Lowest level of a polyomino of 17 squares with hard, free and attractive walls

· · A · ·
B C D E F
G H I J ·
K L M N ·
· O P Q ·

In the union of these 17 unit squares, a particle has the energy ∫|∇ψ|² + ∮αψ², so that ∂ψ/∂n + αψ = 0 on the boundary. Here α = −1 along the bottom of OPQ; α = 0 (free, or Neumann) along the left of O and the right of A; and α = ∞ (hard, ψ = 0) on every other wall. Bound the lowest eigenvalue λ, in the continuum, and decide its sign. Which shared edges matter most to the lower bound?

Bounds are rounded outwards (lower ones down, upper ones up). Gaps and losses come from the printed numbers.

Along a straight run of squares, the energy per unit probability is at least the lowest level of an interval with the same length and end coefficients.

direction | runs | length | α at the ends | level ≥
along x | A | 1 | 0, ∞ | 2.467
along x | BCDEF | 5 | ∞, ∞ | 0.394
along x | GHIJ, KLMN | 4 | ∞, ∞ | 0.616
along x | OPQ | 3 | 0, ∞ | 0.274
along y | ADIMP | 5 | −1, ∞ | −1.000
along y | BGK | 3 | ∞, ∞ | 1.096
along y | CHLO, EJNQ | 4 | −1, ∞ | −0.999
along y | F | 1 | ∞, ∞ | 9.869

No square's two runs are cheaper than P's, so slicing gives λ ≥ −0.726.

From above, try a piecewise bilinear ψ with these corner values:

 ·  ·  0  0  ·  ·
 0  0  0  0  0  0
 0  0  0  0  0  0
 0  1  1  1  0  ·
 0  0  6  4  0  ·
 · 19 17 11  0  ·

Summed over A to Q, ∫|∇ψ|² = (0 + 0 + 0 + 0 + 0 + 0 + 4 + 6 + 6 + 4 + 4 + 114 + 106 + 60 + 1438 + 598 + 460)/6 = 1400/3 and ∫ψ² = (0 + 0 + 0 + 0 + 0 + 0 + 4 + 12 + 12 + 4 + 4 + 192 + 376 + 84 + 4672 + 3544 + 724)/36 = 2407/9. The integral of ψ² is 1691/3 where α = −1. So λ ≤ −873/2407 ≤ −0.3626.

Hersch's method gives each shared edge its own number p, and adds p∫ψ² over that edge to the energy on one side and −p∫ψ² on the other, which changes nothing in total. Each square then separates into intervals with these Robin coefficients at their ends (α at walls), and λ is at least the lowest square's level. The table gives each interval's two coefficients and its ground state, with rounded constants and coordinates measured within the square, and adds up the exact levels, each rounded down.

square | x ends: ground state | y ends: ground state | level ≥
A | (∞, 0): sin(πx/2) | (−1.87, ∞): sinh(1.76(1−y)) | 2.467 − 3.109 = −0.642
B | (∞, −0.82): sin(0.722x) | (−1.36, ∞): sinh(1.08(1−y)) | 0.520 − 1.161 = −0.641
C | (0.82, −0.15): cos(0.667x − 0.89) | (−1.34, ∞): sinh(1.05(1−y)) | 0.444 − 1.093 = −0.649
D | (0.15, 0.89): cos(0.926x − 0.16) | (−1.27, 1.87): sinh(1.23(1−y) + 0.78) | 0.857 − 1.502 = −0.645
E | (−0.89, 3.25): sinh(0.548(1−x) + 0.17) | (−1.11, ∞): sinh(0.581(1−y)) | −0.301 − 0.338 = −0.639
F | (−3.25, ∞): sinh(3.24(1−x)) | (∞, ∞): sin(πy) | −10.498 + 9.869 = −0.629
G | (∞, −0.53): sin(1.13x) | (−1.38, 1.36): cosh(1.38(1−y) + 2.4) | 1.284 − 1.909 = −0.625
H | (0.53, −0.12): cos(0.551x − 0.77) | (−1.02, 1.34): sinh(0.975(1−y) + 0.92) | 0.303 − 0.952 = −0.649
I | (0.12, 0.83): cos(0.887x − 0.13) | (−1.2, 1.27): sinh(1.19(1−y) + 1.7) | 0.786 − 1.424 = −0.638
J | (−0.83, ∞): sin(0.702(1−x)) | (−1.07, 1.11): sinh(1.06(1−y) + 1.9) | 0.492 − 1.134 = −0.642
K | (∞, −2.33): sinh(2.28x) | (∞, 1.38): sin(2.14y) | −5.208 + 4.592 = −0.616
L | (2.33, 0.21): sin(1.25x + 0.49) | (−1.45, 1.02): cosh(1.48(1−y) + 0.85) | 1.553 − 2.185 = −0.632
M | (−0.21, 0.87): cos(0.624x + 0.32) | (−1.04, 1.2): sinh(1.02(1−y) + 1.3) | 0.389 − 1.037 = −0.648
N | (−0.87, ∞): sin(0.616(1−x)) | (−1.02, 1.07): sinh(1.01(1−y) + 1.8) | 0.380 − 1.026 = −0.646
O | (0, 0.25): cos(0.480x) | (−1, 1.45): sinh(0.936(1−y) + 0.77) | 0.230 − 0.876 = −0.646
P | (−0.25, 0.88): sin(0.581(1−x) + 0.58) | (−1, 1.04): sinh(0.994(1−y) + 1.9) | 0.337 − 0.988 = −0.651
Q | (−0.88, ∞): sin(0.593(1−x)) | (−1, 1.02): sinh(0.997(1−y) + 2.2) | 0.351 − 0.994 = −0.643

Hence λ ≥ −0.651, set by P. Subdividing tightens this. Each row below uses the optimal p on its grid for the lower bound, and Rayleigh–Ritz with piecewise biquadratic functions for the upper one. The best trial state's kinetic energy is 1.62. Graded parts grow as 1:3:5:… from both ends.

parts per side | numbers p | functions | lower | upper | gap/kinetic energy | time
1 | 24 | 57 | −0.646 | −0.513 | 8.2% | 8 ms
2 equal | 116 | 251 | −0.628 | −0.537 | 5.6% | 20 ms
4 graded | 504 | 1047 | −0.602 | −0.559 | 2.7% | 60 ms
8 graded | 2096 | 4271 | −0.587 | −0.567 | 1.2% | 0.2 s
16 graded | 8544 | 17247 | −0.5792 | −0.5712 | 0.49% | 1.1 s

The attraction pulls λ below zero, which the bilinear trial state is the first to prove.

The undivided squares give −0.6459 with optimal p. Here one edge at a time is held at p = 0, a plain Neumann cut, and the others are re-optimized.

edge | size of its best p | λ ≥ | loss
L–O | 1.46 | −0.9583 | 0.3124
P–Q | 0.88 | −0.8813 | 0.2354
O–P | 0.25 | −0.7890 | 0.1431
M–P | 1.03 | −0.7599 | 0.1140
K–L | 2.34 | −0.7162 | 0.0703
N–Q | 1.02 | −0.6641 | 0.0182
I–M | 1.20 | −0.6632 | 0.0173
M–N | 0.87 | −0.6629 | 0.0170
H–L | 1.02 | −0.6559 | 0.0100
G–K | 1.39 | −0.6510 | 0.0051
L–M | 0.22 | −0.6489 | 0.0030
J–N | 1.07 | −0.6484 | 0.0025
I–J | 0.83 | −0.6478 | 0.0019
C–H | 1.34 | −0.6478 | 0.0019

No other edge costs more than the last row. The largest p, 3.25 at E–F, isn't the most needed: its two squares hold <0.1% of the best trial state, and those of L–O hold 54%.